The saturation field of a spin-½ Heisenberg strip with three sites, one square and four hexagons per cell

Each cell n ∈ ℤ has spins aₙ, bₙ and cₙ of length ½ (ħ = 1), and

H = H₀ − h Sᶻ_total, with H₀ = Σₙ [2 (aₙ·bₙ + cₙ·cₙ₊₁) − aₙ·cₙ − cₙ·aₙ₊₂ − bₙ·bₙ₊₁].

Bracket h_sat, the least h at which the polarized state is a ground state.

Bounds are rounded outwards (lower ones down, upper ones up), but values after ≈ are rounded to the nearest.

The polarized state has ⟨H₀⟩ = 2 × 2 × 1/4 − 3 × 1/4 = 0.25 per cell. A magnon (one spin lowered by a step) of momentum k costs an eigenvalue of h + T, where the Hermitian matrix T has

T_aa = 0, T_bb = −cos k, T_cc = −1 + 2 cos k, T_ab = 1, T_ac = −0.5 (1 + e^(−2ik)), T_bc = 0.

With u = cos k, det(h + T) = h³ + uh² − h² − 3u²h + uh − h + u³ − 2u + 1. This is h(h² − 3) at k = 0 and h³ − 2h² − 5h + 2 at k = π. Over all k, the largest root in h occurs at k = π. Below it a magnon lowers the energy, so h_sat ≥ h₁ ≈ 3.32340.

For each spin let ν = ½ − Sᶻ and β = S⁺. Then, summing the quadratic form over sites, H = const + β†(h + T)β + V, with

V = Σₙ [2 [ν(aₙ)ν(bₙ) + ν(cₙ)ν(cₙ₊₁)] − ν(aₙ)ν(cₙ) − ν(cₙ)ν(aₙ₊₂) − ν(bₙ)ν(bₙ₊₁)].

Magnons attract through ν(aₙ)ν(cₙ), ν(cₙ)ν(aₙ₊₂) and ν(bₙ)ν(bₙ₊₁), so h₁ might not suffice.

From above, H is the sum of the translates of

K = a₂·b₂ + a₃·b₃ − a₂·c₂ − c₁·a₃ − b₂·b₃ + 2 c₁·c₂ − h[(1/2) (aᶻ₂ + aᶻ₃ + bᶻ₂ + bᶻ₃ + cᶻ₁ + cᶻ₂)],

whose polarized state lies below all its states with 1, 2, 3 and 4 magnons beyond h ≈ 3.323404, 2.599, 2.276 and 1.299 respectively (no larger number needs more than the highest of these), so h_sat ≤ 3.32341.

So 3.32340 ≤ h_sat ≤ 3.32341, which is within 0.00001 of h₁.

With coupling g on aₙ·bₙ + cₙ·cₙ₊₁, the cluster a₁…b₃ confirms each h₁ as h_sat to 0.00001:

g | h₁ | reached at
0.5 | 0.7013 | k = π
1 | 1.5170 | k = π
3 | 5.2305 | k = π
4 | 7.1779 | k = π
6 | 11.1215 | k = π